BeHe₂⁷⁺ as a scalene triangle: a two-sided bound from Temple's inequality, with the next level bounded by Sturmians

An electron moves around these fixed nuclei, with positions (x, y, z) in bohr:
  1: charge 4 at (0, 0.04, 0)
  2: charge 2 at (−0.23, −0.18, 0)
  3: charge 2 at (0.26, −0.17, 0)
E is the ground-state energy. In atomic units, without the constant repulsion between the nuclei, H = −∇²/2 + V, where V is the sum over the nuclei of −(charge)/(distance from the nucleus). Write Δ for ∇².
A variational calculation with many Gaussians gives E ≈ −19.376 (computed). It guides the search, but the proof does not rely on it. The task is to bound E from both sides, without a basis set. Proved bounds are rounded outwards at each step, and the window comes from the printed bounds.

Let E₁ be the next level among states that are even in z, as the lowest one is. On these states (H − E)(H − E₁) ≥ 0, as no level lies between. For a trial state with mean ⟨H⟩ < E₁ and variance σ² = ⟨H²⟩ − ⟨H⟩², that gives
  ⟨H⟩ − σ²/(E₁ − ⟨H⟩) ≤ E ≤ ⟨H⟩ (Temple's inequality).
E₁ may be replaced by a proved lower bound that is still above ⟨H⟩, but not by a variational estimate, which is too high. So first bound E₁ from below.

Let T = (k² − ∇²)/2. By the Birman–Schwinger principle, H has as many levels below −k²/2 as −kT⁻¹V has eigenvalues above k. For one nucleus of charge Z, that operator's eigenvalues are Z/n, and its eigenfunctions are the Sturmians of shell n, which are hydrogen-like orbitals that all have the exponent k. Keep the shells n ≤ N on each nucleus, and raise its other eigenvalues to Z/(N + 1). In the inner product ⟨f|T|g⟩, that gives
  −kT⁻¹V ≤ C + F,
where the number C is the sum of Z/(N + 1) over the nuclei, and F is the sum of Z(1/n − 1/(N + 1)) times the projection on each shell that is kept. F has finite rank, so its eigenvalues are those of a small matrix of the Sturmians' overlaps. These are polynomials times exponentials, such as (1 + kR) exp(−kR) for two 1s Sturmians a distance R apart. If C plus F's second largest eigenvalue on these states is at most k, then E₁ ≥ −k²/2. Each step tries one more shell on each group of nuclei, up to N = 3, and keeps the best if it gains enough. Here are the smallest such k, rounded up, as shells are added, where N is listed for the groups of nuclei {1}, {2} and {3}:
  N | size of the matrix | C | k | F's two largest eigenvalues | −k²/2, rounded down
  1, 1, 1 | 3 | 4.000 | 4.67 | 2.816, 0.668 | −11.0
  2, 1, 1 | 6 | 3.333 | 4.48 | 3.516, 1.139 | −10.1 (kept)
  1, 2, 1 | 6 | 3.667 | 4.58 | 3.126, 0.910 | −10.5
  1, 1, 2 | 6 | 3.667 | 4.6 | 3.115, 0.930 | −10.6
  3, 1, 1 | 12 | 3.000 | 4.46 | 3.851, 1.453 | −10.0
  2, 2, 1 | 9 | 3.000 | 4.36 | 3.840, 1.358 | −9.6 (kept)
  2, 1, 2 | 9 | 3.000 | 4.37 | 3.833, 1.367 | −9.6
  3, 2, 1 | 15 | 2.667 | 4.34 | 4.176, 1.666 | −9.5
  2, 3, 1 | 15 | 2.833 | 4.35 | 3.999, 1.512 | −9.5
  2, 2, 2 | 12 | 2.667 | 4.21 | 4.176, 1.543 | −8.9 (kept)
One more step, not shown, raises the bound by less than 5% of its distance from the computed E, so it is not kept. At k = 4.21, the condition was verified in interval arithmetic, which proves E₁ ≥ −8.9.

Terms that are alike share a coefficient, and are written as sums:
  Σ is over all the nuclei
  Σ_A is over nucleus 1
  Σ_B is over nucleus 2
  Σ_C is over nucleus 3
  Σ_K is over the pair (1, 2), 0.32 apart
  Σ_L is over the pair (1, 3), 0.33 apart
  Σ_M is over the pair (2, 3), 0.49 apart
  Σ_T is over the triple (1, 2, 3)
Inside a sum, a, b and d are the electron's distances from the first, second and third nucleus. So |∇a| = 1 and Δa = 2/a, and c = ∇a·∇b is the cosine of the angle between the directions to the two nuclei. Also r² = x² + y² + z².

Now take ψ = P, with P a combination of Slater-like functions, so that Hψ = VP − ΔP/2. The variance is the mean square of Hψ/ψ − ⟨H⟩, the deviation of the local energy. The tables of regions show where that is large, but do not steer the search. Each round scans a fixed list of functions, with exponents and constants sized from the variational calculation, skipping any that are nearly combinations of those in use. Of the candidates that do not raise ⟨H⟩ too far, it keeps the one that gives the least σ². The others shown are sampled afterwards, favouring a low σ² or ⟨H⟩ but leaving out near-ties with the one kept. These rounds are only computed, and the last state is then treated rigorously.

Using the computed E, draw an exponent at random near 0.9√(−2E), and round it. Start with equal orbitals on all the nuclei, P = Σ(exp(−5.7a)).
Then ⟨H⟩ ≈ −18.1 and σ² ≈ 120. Temple's correction is about 120/9.2 ≈ 13.

Round 1. The variance comes from these regions:
  region | probability | share of σ² | mean deviation there
  within 0.1 of nucleus 1 | 4% | 2% | −6
  within 0.1 of nucleus 2 | 3% | 40% | 27
  within 0.1 of nucleus 3 | 3% | 41% | 28
  in between | 85% | 17% | −1.7
  over 0.5 from every nucleus | 5% | under 0.5% | −0.7
Some of the candidates have these Laplacians:
  f = Σ_K(ab exp(−5a − 5b)), Δf = Σ_K((2a/b + 2b/a − 10a(2 + c) − 10b(2 + c) + 2c + 50ab(1 + c)) exp(−5a − 5b)).
  f = Σ_L((a + b) exp(−2.85a − 2.85b)), Δf = Σ_L((2/a − 5.7(a + b)/a + 2/b − 5.7(a + b)/b − 11.4(1 + c) + 16.245(1 + c)(a + b)) exp(−2.85a − 2.85b)).
  f = Σ_A(exp(−5.7a)), Δf = Σ_A((32.49 − 11.4/a) exp(−5.7a)).
  f = Σ_L(exp(−5.7a)/(0.3 + b)), Δf = Σ_L((−11.4/(a(0.3 + b)) + 32.49/(0.3 + b) − 2/(b(0.3 + b)²) + 11.4c/(0.3 + b)² + 2/(0.3 + b)³) exp(−5.7a)).
With the coefficients that minimize σ² for each of the 90 candidates, the results include:
  function | its coefficient | ⟨H⟩ | σ²
  Σ_K(ab exp(−5a − 5b)) | 41 | −18.33 | 63.8
  Σ_L((a + b) exp(−2.85a − 2.85b)) | 5.9 | −17.80 | 40.9
  Σ_A(exp(−5.7a)) | 2.8 | −19.15 | 39.7
  Σ_L(exp(−5.7a)/(0.3 + b)) | 1.4 | −18.91 | 64.9
  Σ_T(exp(−1.9a − 1.9b − 1.9d)) | 13 | −18.77 | 29.2
Keep Σ_T(exp(−1.9a − 1.9b − 1.9d)). Rounded, P = Σ(exp(−5.7a)) + 10 Σ_T(exp(−1.9a − 1.9b − 1.9d)).
Then ⟨H⟩ ≈ −18.8 and σ² ≈ 29. Temple's correction is about 29/9.9 ≈ 2.9.

Round 2. The variance comes from these regions:
  region | probability | share of σ² | mean deviation there
  within 0.1 of nucleus 1 | 4% | 52% | −16
  within 0.1 of nucleus 2 | 2% | 14% | 10
  within 0.1 of nucleus 3 | 2% | 14% | 11
  in between | 86% | 20% | 0.1
  over 0.5 from every nucleus | 6% | under 0.5% | 0.3
Some of the candidates have these Laplacians:
  f = Σ_L((a − b) exp(−5.7a)), Δf = Σ_L((2/a − 11.4(a − b)/a − 2/b + 11.4(c − 1) + 32.49(a − b)) exp(−5.7a)).
  f = Σ_K(a² exp(−5.7b)), Δf = Σ_K((6 − 11.4a²/b + 32.49a² − 22.8ac) exp(−5.7b)).
With the coefficients that minimize σ² for each of the 89 candidates, the results include:
  function | its coefficient | ⟨H⟩ | σ²
  Σ_L((a − b) exp(−5.7a)) | −24 | −19.198 | 5.59
  Σ_K(a² exp(−5.7b)) | no gain (meaning under about 1%)
  Σ_A(exp(−5.7a)) | 8.0 | −19.350 | 0.859
Keep Σ_A(exp(−5.7a)). Rounded, P = Σ(exp(−5.7a)) + 19 Σ_T(exp(−1.9a − 1.9b − 1.9d)) + 8 Σ_A(exp(−5.7a)).
Then ⟨H⟩ ≈ −19.350 and σ² ≈ 0.86. Temple's correction is about 0.86/10 ≈ 0.086.

Round 3. The variance comes from these regions:
  region | probability | share of σ² | mean deviation there
  within 0.1 of nucleus 1 | 6% | 17% | −0.1
  within 0.1 of nucleus 2 | 2% | 2% | −0.1
  within 0.1 of nucleus 3 | 1% | 3% | 0.6
  in between | 86% | 74% | within ±0.05
  over 0.5 from every nucleus | 5% | 4% | 0.7
Some of the candidates have these Laplacians:
  f = Σ_A(a³ exp(−5.7a)), Δf = Σ_A((12a − 45.6a² + 32.49a³) exp(−5.7a)).
  f = Σ_B(a² exp(−10a)), Δf = Σ_B((6 − 60a + 100a²) exp(−10a)).
  f = Σ_M(exp(−2.85a − 2.85b)), Δf = Σ_M((−5.7/a − 5.7/b + 16.245(1 + c)) exp(−2.85a − 2.85b)).
  f = Σ_K((a + b)² exp(−2.85a − 2.85b)), Δf = Σ_K((4(a + b)/a − 5.7(a + b)²/a + 4(a + b)/b − 5.7(a + b)²/b + 4(1 + c) − 22.8(1 + c)(a + b) + 16.245(1 + c)(a + b)²) exp(−2.85a − 2.85b)).
  f = Σ_A(exp(−10a)), Δf = Σ_A((100 − 20/a) exp(−10a)).
With the coefficients that minimize σ² for each of the 88 candidates, the results include:
  function | its coefficient | ⟨H⟩ | σ²
  Σ_A(a³ exp(−5.7a)) | −4.2 | −19.353 | 0.816
  Σ_B(a² exp(−10a)) | no gain
  Σ_M(exp(−2.85a − 2.85b)) | −5.4 | −19.369 | 0.398
  Σ_K((a + b)² exp(−2.85a − 2.85b)) | no gain
  Σ_A(exp(−10a)) | −1.2 | −19.366 | 0.375
Keep Σ_A(exp(−10a)). Rounded, P = Σ(exp(−5.7a)) + 12 Σ_T(exp(−1.9a − 1.9b − 1.9d)) + 8.3 Σ_A(exp(−5.7a)) − 1.22 Σ_A(exp(−10a)).
Then ⟨H⟩ ≈ −19.366 and σ² ≈ 0.38. Temple's correction is about 0.38/10 ≈ 0.038.

Round 4. The variance comes from these regions:
  region | probability | share of σ² | mean deviation there
  within 0.1 of nucleus 1 | 6% | 4% | 0.27
  within 0.1 of nucleus 2 | 2% | 5% | −0.7
  within 0.1 of nucleus 3 | 1% | 6% | 0.1
  in between | 86% | 76% | −0.1
  over 0.5 from every nucleus | 5% | 9% | 0.7
Some of the candidates have these Laplacians:
  f = y² exp(−5.7√(0.1 + r²))/(0.1 + r²), Δf = (2/(0.1 + r²) − 39.9y²/((0.1 + r²)√(0.1 + r²)) − 14y²/(0.1 + r²)² + 32.49r²y²/(0.1 + r²)² + 28.5r²y²/((0.1 + r²)²√(0.1 + r²)) + 8r²y²/(0.1 + r²)³) exp(−5.7√(0.1 + r²)).
  f = y² exp(−10√(0.2 + r²)), Δf = (2 + 100r²y²/(0.2 + r²) + 10r²y²/((0.2 + r²)√(0.2 + r²)) − 70y²/√(0.2 + r²)) exp(−10√(0.2 + r²)).
  f = Σ_M(b² exp(−5.7a)), Δf = Σ_M((6 − 11.4b²/a + 32.49b² − 22.8bc) exp(−5.7a)).
  f = x² exp(−5.7√(0.1 + r²))/(0.1 + r²), Δf = (2/(0.1 + r²) − 39.9x²/((0.1 + r²)√(0.1 + r²)) − 14x²/(0.1 + r²)² + 32.49r²x²/(0.1 + r²)² + 28.5r²x²/((0.1 + r²)²√(0.1 + r²)) + 8r²x²/(0.1 + r²)³) exp(−5.7√(0.1 + r²)).
With the coefficients that minimize σ² for each of the 86 candidates, the results include:
  function | its coefficient | ⟨H⟩ | σ²
  y² exp(−5.7√(0.1 + r²))/(0.1 + r²) | −3.1 | −19.371 | 0.216
  y² exp(−10√(0.2 + r²)) | −260 | −19.370 | 0.246
  Σ_B(a² exp(−10a)) | no gain
  Σ_M(b² exp(−5.7a)) | 0.31 | −19.366 | 0.367
  x² exp(−5.7√(0.1 + r²))/(0.1 + r²) | 3.1 | −19.368 | 0.231
Keep y² exp(−5.7√(0.1 + r²))/(0.1 + r²). Rounded, P = Σ(exp(−5.7a)) + 13 Σ_T(exp(−1.9a − 1.9b − 1.9d)) + 8.4 Σ_A(exp(−5.7a)) − 1.2 Σ_A(exp(−10a)) − 3y² exp(−5.7√(0.1 + r²))/(0.1 + r²).
Then ⟨H⟩ ≈ −19.371 and σ² ≈ 0.22. Temple's correction is about 0.22/10 ≈ 0.022.

Round 5. The variance comes from these regions:
  region | probability | share of σ² | mean deviation there
  within 0.1 of nucleus 1 | 6% | 5% | 0.30
  within 0.1 of nucleus 2 | 2% | 8% | −0.6
  within 0.1 of nucleus 3 | 1% | 11% | 0.3
  in between | 86% | 64% | −0.05
  over 0.5 from every nucleus | 5% | 12% | 0.6
Some of the candidates have these Laplacians:
  f = Σ_M(exp(−5a − 5b)), Δf = Σ_M((−10/a − 10/b + 50 + 50c) exp(−5a − 5b)).
  f = Σ_K((b − a) exp(−5.7b)), Δf = Σ_K((−2/a + 2/b − 11.4(b − a)/b + 11.4(c − 1) + 32.49(b − a)) exp(−5.7b)).
  f = Σ_B(a³ exp(−5.7a)), Δf = Σ_B((12a − 45.6a² + 32.49a³) exp(−5.7a)).
With the coefficients that minimize σ² for each of the 85 candidates, the results include:
  function | its coefficient | ⟨H⟩ | σ²
  Σ_M(exp(−5a − 5b)) | −1.9 | −19.3693 | 0.175
  Σ_L(exp(−5.7a)/(0.3 + b)) | −0.17 | −19.3706 | 0.208
  Σ_K((b − a) exp(−5.7b)) | no gain
  Σ_B(a³ exp(−5.7a)) | −2.6 | −19.3723 | 0.191
  x² exp(−5.7√(0.1 + r²))/(0.1 + r²) | 2.4 | −19.3714 | 0.135
Keep x² exp(−5.7√(0.1 + r²))/(0.1 + r²). Rounded, P = Σ(exp(−5.7a)) + 13 Σ_T(exp(−1.9a − 1.9b − 1.9d)) + 8.6 Σ_A(exp(−5.7a)) − 1.2 Σ_A(exp(−10a)) − 2.6y² exp(−5.7√(0.1 + r²))/(0.1 + r²) + 2.4x² exp(−5.7√(0.1 + r²))/(0.1 + r²).
Then ⟨H⟩ ≈ −19.371 and σ² ≈ 0.14. Temple's correction is about 0.14/10 ≈ 0.014.

Round 6. The variance comes from these regions:
  region | probability | share of σ² | mean deviation there
  within 0.1 of nucleus 1 | 6% | 5% | 0.19
  within 0.1 of nucleus 2 | 2% | 11% | −0.7
  within 0.1 of nucleus 3 | 1% | 8% | 0.1
  in between | 86% | 54% | −0.04
  over 0.5 from every nucleus | 5% | 22% | 0.7
Some of the candidates have these Laplacians:
  f = Σ_B(exp(−5.7a)/(0.3 + a)), Δf = Σ_B((−11.4/(a(0.3 + a)) + 32.49/(0.3 + a) − 2/(a(0.3 + a)²) + 11.4/(0.3 + a)² + 2/(0.3 + a)³) exp(−5.7a)).
  f = Σ_C(a³ exp(−5.7a)), Δf = Σ_C((12a − 45.6a² + 32.49a³) exp(−5.7a)).
  f = r² exp(−5.7√(0.1 + r²)), Δf = (6 + 32.49r⁴/(0.1 + r²) + 5.7r⁴/((0.1 + r²)√(0.1 + r²)) − 39.9r²/√(0.1 + r²)) exp(−5.7√(0.1 + r²)).
  f = Σ_M(ab exp(−2.85a − 2.85b)), Δf = Σ_M((2a/b + 2b/a − 5.7a(2 + c) − 5.7b(2 + c) + 2c + 16.245ab(1 + c)) exp(−2.85a − 2.85b)).
  f = Σ_L(a exp(−5.7b)), Δf = Σ_L((2/a − 11.4a/b + 32.49a − 11.4c) exp(−5.7b)).
With the coefficients that minimize σ² for each of the 83 candidates, the results include:
  function | its coefficient | ⟨H⟩ | σ²
  Σ_B(exp(−5.7a)/(0.3 + a)) | 0.014 | −19.3716 | 0.132
  Σ_C(a³ exp(−5.7a)) | −2.8 | −19.3735 | 0.107
  r² exp(−5.7√(0.1 + r²)) | −4.1 | −19.3744 | 0.0910
  Σ_M(ab exp(−2.85a − 2.85b)) | −3.1 | −19.3742 | 0.0989
  Σ_K((a + b)² exp(−2.85a − 2.85b)) | −0.78 | −19.3743 | 0.0881
  Σ_L(a exp(−5.7b)) | −0.30 | −19.3725 | 0.122
Keep Σ_K((a + b)² exp(−2.85a − 2.85b)). Rounded, P = Σ(exp(−5.7a)) + 13 Σ_T(exp(−1.9a − 1.9b − 1.9d)) + 9 Σ_A(exp(−5.7a)) − 1.4 Σ_A(exp(−10a)) − 1.9y² exp(−5.7√(0.1 + r²))/(0.1 + r²) + 3.1x² exp(−5.7√(0.1 + r²))/(0.1 + r²) − 0.8 Σ_K((a + b)² exp(−2.85a − 2.85b)).
Then ⟨H⟩ ≈ −19.3742 and σ² ≈ 0.091. Temple's correction is about 0.091/10 ≈ 0.0091.
One more round finds a smaller σ², but it is below the search's preset floor on σ², so that state is not kept, and the search stops.

For the last state kept, integration with interval arithmetic on boxes, with separate bounds at the nuclei and far away, gives −19.37496 ≤ ⟨H⟩ ≤ −19.37353 and σ² ≤ 0.0910. Temple's correction is at most 0.0910/10.4 ≤ 0.00875, which proves −19.38371 ≤ E ≤ −19.37353, a window of 0.010.